A bulk exciton with Rashba coupling in both bands

In effective atomic units, H = ½p² + 0.75(σ_xp_y − σ_yp_x) + 0.4(τ_xp_y − τ_yp_x) − 1/r describes the relative motion at zero total momentum, with Pauli matrices σ and τ for the two carriers and no exchange. Enclose E, the lowest level with J_z = L_z + (σ_z + τ_z)/2 = 2 and even parity in z, in the 3D continuum.

Bounds are rounded outwards (lower ones down, upper ones up). Gaps and percentages come from the printed numbers.

Without the attraction, H₀ has the lowest band ½p² − √((1.15p_y)² + (1.15p_x)²). Its minimum is at |p| = 1.15, where the energy is E₀ = −1.15²/2 = −0.66125.

Absorbing the coupling into a matrix gauge field costs at most (1.3225 + 1.3225)/2, so the diamagnetic inequality gives E ≥ −0.5 − 1.3225 = −1.8225. Giving 0.15p² to the attraction puts its lowest level in this sector, n = 2, at −0.125/0.3. Then the band of H₀ − 0.15p² starts at −1.15²/1.4 = −529/560. Together, E ≥ −1.3614. From above, the trial function r e^(−λr) with nℓ, m, spin = 2p, 1, ↑↑ has ⟨H⟩ = 0.5λ² − 0.5λ, and λ = 0.5 gives E ≤ −0.125.

To prove E ≥ ε, show that H − ε has no negative eigenvalue. For a share t of the kinetic energy, write H − ε = [t(p² + λ²)/2 − 1/r] + W. The bracket is diagonal in the Sturmians, which are Coulomb functions with the common exponent λ and ⟨1/r⟩ = 1. Its entries are tλn − 1, with n = radial nodes + ℓ + 1, so only the first few are negative. If W ≥ 0, then W ≥ WP(PWP)⁻¹PW for any projector P (Aronszajn), and with P on a few Sturmians that leaves a finite matrix. For one function φ, with w = ⟨s, Wφ⟩ on each Sturmian s, the determinant changes sign, so that one negative eigenvalue is lifted, if ⟨φ, Wφ⟩ + Σw²/(tλn − 1) < 0. Sturmians left out of a table have w = 0.

Take t = 0.26, λ = 1.5 and ε = −1.19. Then the band of H₀ − 0.13p² starts at −1.15²/1.48 = −529/592. That is at least ε + tλ²/2 = −0.8975, so W ≥ 0. For the single Sturmian φ with nℓ, m, spin = 2p, 1, ↑↑,
  Wφ = [2.22/r + 0.065 + 0.75(σ_xp_y − σ_yp_x) + 0.4(τ_xp_y − τ_yp_x)]φ.
The table has each operator's element between s and φ at λ = 1. By scaling, w is their sum with the weights 0.065/1.5 ≈ 0.043333, 0.75 and 0.4, plus 2.22 for s = φ.
s (nℓ, m, spin) | overlap | σ_xp_y − σ_yp_x | τ_xp_y − τ_yp_x | w | tλn − 1 | w²/(tλn − 1)
2p, 1, ↑↑ | 2 | 0 | 0 | 2.307 | −0.22 | −24.19
3p, 1, ↑↑ | −1 | 0 | 0 | −0.04333 | 0.17 | 0.011
3d, 2, ↑↓ | 0 | 0 | −2 | −0.8000 | 0.17 | 3.765
3d, 2, ↓↑ | 0 | −2 | 0 | −1.500 | 0.17 | 13.24
The last column and ⟨φ, Wφ⟩ = 2.307 add up to −4.9 < 0. That lifts the bracket's only negative entry, so E ≥ −1.19.

Now P takes all Sturmians with n ≤ N. The upper bound is Rayleigh–Ritz's in the same shells, with its own λ, and both are checked in interval arithmetic.
N | functions | λ | t | lower | upper | gap/binding | seconds, given λ
2 | 1 | 1.5 | 0.26 | −1.19 | −0.12 | 3.3 | 0.008
3 | 4 | 1.5 | 0.22 | −1.10 | −0.62 | 1.5 | 0.008
4 | 9 | 1.5 | 0.192 | −1.037 | −0.909 | 0.39 | 0.01
6 | 25 | 1.5 | 0.173 | −0.9961 | −0.975 | 0.065 | 0.01
8 | 49 | 1.5 | 0.169 | −0.9878 | −0.9848 | 0.0092 | 0.02
11 | 100 | 1.5 | 0.169 | −0.986434 | −0.986313 | 3.7e-4 | 0.03
15 | 196 | 1.5 | 0.169 | −0.98638424 | −0.98638292 | 4.1e-6 | 0.08
21 | 400 | 1.5 | 0.16 | −0.9863837229 | −0.9863837214 | 4.6e-9 | 0.2
The binding energy obeys 0.3251337214 ≤ E₀ − E ≤ 0.3251337229, and relative gaps use its lower end. The earlier lower bounds fall short of the best upper one by 257% (diamagnetic inequality), 115% (shared kinetic energy) and 63% (one-function projection).

Perturbation theory from −1/8 adds −1.445 (ℓ = 2) at second order. Its total, −1.570, is below the best lower bound by 180% of the binding energy.

Keeping only the lowest angular momenta, at N = 11 and the same λ, with t searched afresh:
max ℓ | its weight in ψ at N = 21 (uncertified) | lower | upper
1 | 0.2450 | −1.19 | −0.12
2 | 0.4286 | −1.10 | −0.64
3 | 0.2385 | −1.031 | −0.943
4 | 0.0539 | −1.006 | −0.967
5 | 0.0234 | −0.9935 | −0.9810

The best Ritz function's moments (uncertified), with the first trial's in brackets, are ⟨1/r⟩ ≈ 0.456 (0.250), ⟨r⟩ ≈ 2.62 (5.00), ⟨σ_xp_y − σ_yp_x⟩ ≈ −1.32 (0), ⟨τ_xp_y − τ_yp_x⟩ ≈ −1.31 (0), ⟨σ_z⟩ ≈ 0.0648 (1.00) and ⟨σ·τ⟩ ≈ 0.998 (1.00).

Other levels, bounded the same way:
sector | level | lower | upper | level − E ≥ | ≤
J_z = 0, even mirror parity, even in z | 1 | −1.42181 | −1.42180 | −0.43543 | −0.43541
J_z = 0, odd mirror parity, even in z | 1 | −0.61163 | −0.61162 | 0.37475 | 0.37477
J_z = 1, even in z | 1 | −1.26349 | −1.26348 | −0.27711 | −0.27709

The sector's lowest level of H + g(σ_xp_y − σ_yp_x) is concave in g, and its slope is the mean ⟨σ_xp_y − σ_yp_x⟩. So the chords between lower bounds at ±g and E ≤ −0.9863837214 enclose that mean.
g | lower at g | lower at −g | mean ≥ | ≤
0.2 | −1.2695833572 | −0.7410832010 | −1.42 | −1.22
0.02 | −1.0129962719 | −0.9601500325 | −1.331 | −1.311
0.002 | −0.9890279270 | −0.9837433074 | −1.3222 | −1.3202